Bounds on the pair-binding energy of an 11-site piece of the triangular lattice in the attractive Hubbard model

The sites, with one orbital each, lie on a triangular grid:

                 1
   2       3   4
 5   6   7       8
           9  10  11

The 13 nearest-neighbour bonds are 3–4, 5–6–7, 9–10–11, 1–4, 2–5, 2–6, 3–7, 4–8, 7–9, 8–10 and 8–11. The Hamiltonian is H = −t Σ hᵢⱼ + U Σ nᵢ↑nᵢ↓, where hᵢⱼ = Σσ (c†ᵢσ cⱼσ + h.c.) hops along a bond. Here t = 1 and U = −6, so energies are in units of t.

E(N) is the lowest energy of this finite lattice model with N electrons and any spin. We bound Δ = E(10) + E(8) − 2E(9).

Bounds are rounded outwards (lower ones down, upper ones up). Differences and percentages come from the printed numbers.

The one-electron levels are −2.5222, −2.1851, −1.4610, −1.2032, −0.1085, 0.5017, 0.7762, 1, 1.3357, 1.6526 and 2.2137, so nine free electrons leave an open shell, with one in the orbital at −0.1085. Site by site, the frontier orbital is (0.64, 0.06, −0.44, 0.07, 0.06, −0.05, −0.12, −0.20, 0.48, 0.17, −0.26) at −0.1085.

energy | N = 8 | N = 9 | N = 10 | second difference
free electrons | −14.7430 | −14.8515 | −14.9600 | 0.0000
least interaction energy | −24 | −24 | −30 | −6
best determinant found (upper bounds) | −27.810 | −28.948 | −33.797 | −3.711
Lanczos vector (upper bounds) | −29.358 | −30.973 | −35.385 | −2.797

The Lanczos vectors have spins 0, 1/2 and 0. To prove Δ < 0, a lower bound on E(9) must exceed the mean of its neighbours' upper bounds, −32.3715. For each N we minimize ⟨H⟩ over moments for which ⟨A†B⟩ is a positive semidefinite matrix and ⟨A†(Σnᵢ − N)⟩ = 0, averaging over the symmetry (2↔5), and verify the dual solution in interval arithmetic. For N = 9 every multiplet has a member with total Sᶻ = ½, so that is fixed too. Rung 0 draws A and B from 1, cᵢσ, nᵢ, nᵢ↑nᵢ↓, cᵢ↑cᵢ↓ and the spins Sᵢ, and each later rung adds a family, all together with adjoints, spin-rotated images and i ↔ j.

rung | added | most moments | seconds | E(8) ≥ | E(9) ≥ | E(10) ≥ | Δ ≥ | Δ ≤
0 | – | 625 | 0.3 | −38.743 | −38.852 | −44.960 | −21.757 | 12.961
1 | nᵢ↓cᵢ↑ on the 11 sites | 899 | 0.6 | −30.127 | −32.503 | −36.528 | −4.709 | 0.263
2 | c†ⱼ↓cᵢ↑cᵢ↓ on the 13 bonds | 2072 | 5.1 | −30.003 | −32.041 | −36.309 | −4.366 | −0.661
3 | nᵢcⱼ↑ on the 13 bonds | 3969 | 25 | −29.602 | −31.593 | −35.708 | −3.364 | −1.557

Rung 2 is the first to prove Δ < 0, so no chemical potential makes N = 9 the ground state. Moving one electron between two separate copies that hold 9 each lowers their total energy by 1.557 to 3.364. Rung 3 shows that the determinants' −3.711 is too low. The last brackets on the three energies are 0.244, 0.620 and 0.323 wide, which makes that on Δ 1.807 wide, or 65% of the trial states' |Δ|.

Rung 2 gives these bounds when it is told less about the sector. With only the mean number fixed, it admits an equal mixture of 8 and 10 electrons, so no list of operators could prove Δ < 0.

rung 2 with | E(8) ≥ | E(9) ≥ | E(10) ≥ | Δ ≥ | Δ ≤
no condition on Sᶻ | −30.003 | −33.222 | −36.309 | −4.366 | 1.701
only ⟨Σnᵢ⟩ = N | −30.006 | −33.230 | −36.322 | −4.382 | 1.717

These are some of the last rung's uncertified moments, with the symmetry-averaged trial states' in brackets.

moment | N = 8 | N = 9 | N = 10
⟨n₁⟩ | 0.297 (0.297) | 0.705 (0.575) | 1.256 (1.311)
⟨n₂⟩ | 0.671 (0.696) | 0.684 (0.679) | 0.707 (0.660)
⟨n₃⟩ | 0.613 (0.468) | 0.823 (0.720) | 1.062 (1.220)
⟨n₄⟩ | 1.173 (1.321) | 1.060 (1.187) | 0.977 (0.918)
⟨n₆⟩ | 0.706 (0.656) | 0.804 (0.716) | 0.741 (0.725)
⟨n₇⟩ | 1.077 (1.230) | 0.989 (1.058) | 0.999 (0.904)
⟨n₈⟩ | 0.695 (0.616) | 0.784 (0.751) | 0.846 (0.834)
Σ⟨nᵢ↑nᵢ↓⟩ | 3.238 (3.238) | 3.453 (3.367) | 4.236 (4.239)

Around other electron numbers, rung 2 gives:

N | E(N) ≥ | E(N) ≤ | Δ ≥ | trial Δ | Δ ≤
5 | −18.668 | −17.532 | – | – | –
6 | −23.164 | −22.553 | 0.792 | 3.006 | 4.228
7 | −25.646 | −24.568 | −4.031 | −2.775 | −0.619
8 | −30.003 | −29.358 | 1.029 | 3.175 | 4.465
9 | −32.041 | −30.973 | −4.366 | −2.797 | −0.661
10 | −36.309 | −35.385 | 0.705 | 2.970 | 4.818
11 | −38.024 | −36.827 | −4.679 | −2.769 | −0.375
12 | −42.024 | −41.038 | 0.418 | 2.943 | 4.915
13 | −43.634 | −42.306 | – | – | –